Band minimum with Rashba spin–orbit coupling, in a hexagonal lattice with plane group p3m1

A spin-½ particle in the infinite plane has H = p² + 0.5 p₁σy − 0.5 p₂σx + V, where p₁ and p₂ are the components of −i∇ along ∇x and across it (on the side of ∇y), and

V = −0.3 C₁ − 0.3 C₂ − 0.2 C₃ + 0.2 C₄
C₁ = cos x + cos y + cos(x − y)
C₂ = sin x − sin y − sin(x − y)
C₃ = cos(2x − y) + cos(x − 2y) + cos(x + y)
C₄ = sin 2x − sin 2y − sin(2x − 2y)

The coordinates are the phases bᵢ·r of the cell's reciprocal basis, so ∇² = ∂x² + ∂x∂y + ∂y², with energies in units of ħ²b₁²/2m. Reciprocal vectors G = (h, j) have integer entries, and |G|² = h² + hj + j². Bound its least energy E₁ over all Bloch vectors.

Bounds are rounded outwards (lower ones down, upper ones up), and squared distances are rounded up. Percentages come from the printed numbers.

Term by term V ≥ −(0.3×3 + 0.3×3 + 0.2×3 + 0.2×3) = −3, and subdividing the cell proves V ≥ v = −1.51. First bound E₀, the least energy of p² + V, whose eigenfunction is positive and so fully symmetric.

function | t = p² | mean square
f₁ = 1 | 0 | 1
f₂ = cos x + cos y + cos(x − y) | 1 | 3/2
f₃ = sin x − sin y − sin(x − y) | 1 | 3/2
f₄ = cos(2x − y) + cos(x − 2y) + cos(x + y) | 3 | 3/2
f₅ = cos 2x + cos 2y + cos(2x − 2y) | 4 | 3/2
f₆ = sin 2x − sin 2y − sin(2x − 2y) | 4 | 3/2
f₇ = cos(3x − 2y) + cos(3x − y) + cos(2x − 3y) + cos(2x + y) + cos(x − 3y) + cos(x + 2y) | 7 | 3
f₈ = sin(3x − 2y) − sin(3x − y) + sin(2x − 3y) − sin(2x + y) − sin(x − 3y) + sin(x + 2y) | 7 | 3
f₉ = sin 3x − sin 3y − sin(3x − 3y) | 9 | 3/2

C₁f₁ = f₂
C₂f₁ = f₃
C₃f₁ = f₄
C₄f₁ = f₆
Vf₁ = −0.3 f₂ − 0.3 f₃ − 0.2 f₄ + 0.2 f₆
C₁f₂ = (3/2) f₁ + f₂ + f₄ + (1/2) f₅
C₂f₂ = −f₃ + (1/2) f₆
C₃f₂ = f₂ + f₅ + (1/2) f₇
C₄f₂ = (1/2) f₃ − (1/2) f₈ + (1/2) f₉
Vf₂ = −0.45 f₁ − 0.5 f₂ + 0.4 f₃ − 0.3 f₄ − 0.35 f₅ − 0.15 f₆ − 0.1 f₇ − 0.1 f₈ + 0.1 f₉

Orthogonal to f₁ and f₂, p² + V ≥ t + v ≥ 1 − 1.51 = −0.51. So E = −0.745 is a lower bound if the Schur complement of p² + V − E on f₁ and f₂ is nonnegative. Each other function lowers that by at most the product of its couplings over t + v − E, which leaves [[a, b], [b, c]], with
a = 0.745 − 0.135/0.235 − 0.06/2.235 − 0.06/3.235 ≥ 0.1251
c = 1.8675 − 0.24/0.235 − 0.135/2.235 − 0.2175/3.235 − 0.06/6.235 − 0.015/8.235 ≥ 0.7071
|b| = |−0.45 + 0.18/0.235 − 0.09/2.235 + 0.045/3.235| ≤ 0.2896
As a > 0 and ac ≥ b², E₀ ≥ −0.745. From above, f₁ + u f₂ has energy (−0.9 u + 0.75 u²)/(1 + 1.5 u²), and u = 0.43 gives E₀ ≤ −0.194. More functions give −0.28663 ≤ E₀ ≤ −0.28662.

Without V the least energy is min [p² − 0.5 |p|] = −0.0625, so E₁ ≥ −1.5725. Multiplying the minimizing spinor plane wave by that eigenfunction gives E₁ ≤ E₀ − 0.0625 ≤ −0.3491. Completing squares, H = (p₁ + 0.25σy)² + (p₂ − 0.25σx)² − 0.125 + V. A gauge field, even a matrix one, can't bring the kinetic energy below that of the spinor's modulus, so this diamagnetic inequality gives E₁ ≥ E₀ − 0.125 ≥ −0.4117. Or give a share s of p² to the spin terms and the rest to V, and add the two parts' least energies. These rows include the best of s = 0.1, 0.2, …, 0.9:

s | spin part ≥ | lattice part ≥ | E₁ ≥
0.1 | −0.6250 | −0.3155 | −0.9405
0.3 | −0.2084 | −0.3933 | −0.6017
0.5 | −0.1250 | −0.5130 | −0.6380

V's symmetries, with the spin turned to match, and time reversal leave 1/12 of the zone, a triangle with corners Γ = (0, 0), M = (1/2, 0) and K = (1/3, 1/3). Keep 146 spinor waves, and use H ≥ p² − 0.5 |p| − 1.51 on the rest, with |p| ≥ |G| − max |k|, in a Schur complement at energy 0.4, to get a lower matrix. Cut the domain into cells, and let μ be the lower matrix's least eigenvalue at k, which is at most the lowest band there. For any point c, μ − |k − c|² is concave in k, so its least value at the corners bounds the whole cell. With rounded entries, eight triangles give E₁ ≥ −0.3813:

corners | μ there | c | squared distance to c | least difference
Γ, (1/4, 0), (1/12, 1/12) | −0.3426, −0.3746, −0.3679 | (0.19, 0) | 0.0361, 0.0036, 0.0095 | −0.3787
(1/12, 1/12), (1/4, 0), (1/6, 1/6) | −0.3679, −0.3746, −0.3752 | (0.19, 0.09) | 0.0122, 0.0063, 0.0047 | −0.3809
(1/6, 1/6), (1/3, 1/12), (1/4, 1/4) | −0.3752, −0.3680, −0.3674 | (0.22, 0.16) | 0.0026, 0.0101, 0.0117 | −0.3791
(1/4, 0), (1/3, 1/12), (1/6, 1/6) | −0.3746, −0.3680, −0.3752 | (0.22, 0.09) | 0.0063, 0.0122, 0.0047 | −0.3809
(1/4, 0), M, (1/3, 1/12) | −0.3746, −0.3460, −0.3680 | (0.32, 0) | 0.0049, 0.0324, 0.0083 | −0.3795
(1/4, 1/4), (1/3, 1/12), K | −0.3674, −0.3680, −0.3629 | (0.33, 0.2) | 0.0049, 0.0133, 0.0183 | −0.3813
(1/3, 1/12), (5/12, 1/6), K | −0.3680, −0.3601, −0.3629 | (0.33, 0.2) | 0.0133, 0.0058, 0.0183 | −0.3813
(1/3, 1/12), M, (5/12, 1/6) | −0.3680, −0.3460, −0.3601 | (0.36, 0.11) | 0.0022, 0.0163, 0.0097 | −0.3702

Ritz's value at (5/32, 5/32), found by the bisection below, gives E₁ ≤ −0.375278. The slack is the distance to the best upper bound, as a share of E₀ − E₁ ≈ 0.0887. Now bisect the worst cell repeatedly, each half keeping its parent's bound if that is better. Here the corner values and distances aren't rounded.

method | E₁ ≥ | slack | time
diamagnetic | −0.4117 | 41% | –
sharing, s = 0.3 | −0.6017 | 255% | –
one triangle | −0.4364 | 69% | 26 ms
eight triangles | −0.3812 | 6.7% | 0.3 s
30 triangles | −0.37606 | 0.88% | 1.1 s
120 triangles | −0.375282 | 0.0045% | 4.4 s

So −0.375282 ≤ E₁ ≤ −0.375278. At Γ the band is at least −0.3426, so the minimum isn't there. The spin terms gain between 1.41 and 1.42 times what they do without V. At other couplings:

spin–orbit terms times | E₀ − E₁ | without V | a near-best k
0.5 | [0.0217, 0.0218] | 0.0156 | (0.07, 0.07)
1 | [0.0886, 0.0887] | 0.0625 | (0.16, 0.16)
1.5 | [0.2205, 0.2206] | 0.1406 | (0.33, 0.33)